A donor with three different masses

The masses along x, y and z are 1, 5/3 and 2.5. In effective atomic units H = ½p_x² + 0.3p_y² + 0.2p_z² − 1/r. Enclose E, the lowest level with odd parity under x → −x, even parity under y → −y and even parity under z → −z, in the 3D continuum.

Bounds are rounded outwards (lower ones down, upper ones up), and each ε up to which W ≥ 0 is proved is rounded down. Gaps and percentages come from the printed numbers.

Lowering every inverse mass to 0.4 leaves a Coulomb level with n = 2, so E ≥ −1/(2·0.4·2²) ≥ −0.3125. The kinetic energy contains 0.2(p_x² + p_y² + p_z²), 0.1(p_x² + p_y²) and 0.2p_x². Each can take part of the charge, as a Coulomb problem in 3, 2 and 1 dimensions with n ≥ 2, 3/2 and 1. Shares in the ratio 1.6 : 0.45 : 0.4 give E ≥ −1/4.9 ≥ −0.2041. From above, the trial function r e^(−λr) with nℓ, abs(m) = 2p, 1 has ⟨H⟩ = 0.4λ² − 0.5λ, and λ = 0.62 gives E ≤ −0.1562.

To prove E ≥ ε, show that H − ε has no negative eigenvalue. For a share t of the kinetic energy, write H − ε = [t(p² + λ²)/2 − 1/r] + W. The bracket is diagonal in the Sturmians, which are Coulomb functions with the common exponent λ and ⟨1/r⟩ = 1. Its entries are tλn − 1, with n = radial nodes + ℓ + 1, so only the first few are negative. W is a sum of squares ‖Xψ‖². Projecting each Xψ on a few Sturmians can only lower it, and leaves a finite matrix (Bazley–Fox).

Take t = 0.4, λ = 0.92 and ε = −0.1693, so that W = 0.3p_x² + 0.1p_y² + 0.00002. Drop the last term, which is positive. Let c₁ to c₈ be ψ's coefficients on (nℓ, abs(m)) = (2p, 1), (3p, 1), (4p, 1), (4f, 3), (4f, 1), (5p, 1), (5f, 3), (5f, 1). The bracket is nonnegative on all others, and on these it gives
  −0.264c₁² + 0.104c₂² + 0.472c₃² + 0.472c₄² + 0.472c₅² + 0.84c₆² + 0.84c₇² + 0.84c₈².
Projected on n ≤ 4, the term in p_x² adds
  0.3242(c₁ + (33/74)c₂ − (8√10/185)c₃ − (18/37)c₄ + 0.3768c₅ − (6√5/185)c₆ − (9√2/74)c₇ + (9√30/370)c₈)²
  + 0.3692(c₂ + (7√10/55)c₃ + (1/33)c₄ − (√15/165)c₅ − (4√5/55)c₆ − (3√2/11)c₇ + (3√30/55)c₈)²
  + 0.3161(c₃ + (√10/42)c₄ − (√6/42)c₅ + (√2/2)c₆ + (2√5/21)c₇ − (2√3/21)c₈)²
  + 0.1577(c₄ + (√2/4)c₇)²
  + 0.1577(c₅ + (√2/4)c₈)²
  + 0.1380(c₆)²
  + 0.1380(c₇)²
  + 0.1380(c₈)².
The term in p_y² adds
  0.03505(c₁ + (3/8)c₂ − (√10/10)c₃ + (3/2)c₄ + (√15/10)c₅ − (3√5/40)c₆ + (3√2/8)c₇ + (√30/40)c₈)²
  + 0.03450(c₂ − (√5/5)c₆ + √2 c₇ + (√30/15)c₈)².
The sum has the diagonal 0.0953, 0.577, 0.857, 0.787, 0.682, 1.16, 1.16, 1.05. Eliminating c₈ down to c₁ gives the pivots 1.05, 1.15, 1.15, 0.677, 0.774, 0.818, 0.514, 0.013. With no negative pivots, E ≥ −0.1693.

Now every square is projected on n ≤ N + 1 and ℓ ≤ max ℓ + 1. The upper bound is Rayleigh–Ritz's on n ≤ N, with its own λ, and both are checked in interval arithmetic.
N | max ℓ | functions | λ | t | lower | upper | gap/binding | seconds, given λ
2 | 1 | 1 | 0.9 | 0.4 | −0.1662 | −0.1560 | 0.063 | 0.03
3 | 2 | 2 | 0.9 | 0.39 | −0.1656 | −0.1562 | 0.058 | 0.02
4 | 3 | 5 | 0.95 | 0.36 | −0.16268 | −0.16190 | 0.0048 | 0.03
6 | 5 | 14 | 1.2 | 0.22 | −0.162391 | −0.162296 | 5.9e-4 | 0.02
8 | 7 | 30 | 1.2 | 0.22 | −0.162340 | −0.1623237 | 1.0e-4 | 0.03
11 | 10 | 70 | 1.5 | 0.14 | −0.1623310 | −0.16232782 | 2.0e-5 | 0.04
15 | 11 | 154 | 1.5 | 0.14 | −0.16232866 | −0.162328298 | 2.2e-6 | 0.06
21 | 13 | 336 | 2 | 0.081 | −0.162328373 | −0.162328346 | 1.7e-7 | 0.2
The binding energy obeys 0.162328346 ≤ −E ≤ 0.162328373, and relative gaps use its lower end. The earlier lower bounds fall short of the best upper one by 93% (heaviest mass), 26% (split charge) and 4.3% (the worked projection).

At N = 11 and ε = −0.1623310, W = 0.43p_x² + 0.23p_y² + 0.13p_z² + 0.004831. Without the term in p_x², the bound is −0.51; without p_y², the bound is −0.202; without p_z², the bound is −0.187.

Keeping only the lowest angular momenta, at N = 11 and the same λ, with t searched afresh:
max ℓ | its weight in ψ at N = 21 (uncertified) | lower | upper
1 | 0.96783 | −0.1697 | −0.1562
3 | 0.03126 | −0.16257 | −0.16205
5 | 8.8e-4 | −0.162339 | −0.162317
7 | 2.6e-5 | −0.1623313 | −0.16232746

At N = 11 and λ = 1.5, a small t leaves more Sturmians with tλn < 1, and a large t makes W ≥ 0 fail sooner:
t | 1/(tλ) | W ≥ 0 is proved up to ε = | lower
0.01 | 66.7 | −0.0113 | none found
0.04 | 16.7 | −0.0450 | none found
0.08 | 8.33 | −0.0900 | −0.1623318
0.14 | 4.76 | −0.1575 | −0.1623310
0.27 | 2.47 | −0.3038 | −0.304

The best Ritz function's moments (uncertified), with the first trial's in brackets, are ⟨1/r⟩ ≈ 0.325 (0.310), ⟨x²⟩ ≈ 12.7 (11.7), ⟨y²⟩ ≈ 3.00 (3.90), ⟨z²⟩ ≈ 2.28 (3.90), ⟨p_x²⟩ ≈ 0.214 (0.231), ⟨p_y²⟩ ≈ 0.0991 (0.0769) and ⟨p_z²⟩ ≈ 0.128 (0.0769).

Other levels, bounded the same way:
sector | level | lower | upper | level − E ≥ | ≤
even in x, even in y, even in z | 1 | −0.78894 | −0.78883 | −0.62662 | −0.62650
even in x, even in y, odd in z | 1 | −0.23421 | −0.23419 | −0.07189 | −0.07186
even in x, odd in y, even in z | 1 | −0.20092 | −0.20089 | −0.03860 | −0.03856

The sector's lowest level of H + gp_z² is concave in g, and its slope is the mean ⟨p_z²⟩. So the chords between lower bounds at ±g and E ≤ −0.162328346 enclose that mean.
g | lower at g | lower at −g | mean ≥ | ≤
0.06 | −0.155484379 | −0.171191974 | 0.114 | 0.148
0.006 | −0.161570418 | −0.163105798 | 0.1263 | 0.1296
0.0006 | −0.162251718 | −0.162405222 | 0.12771 | 0.12813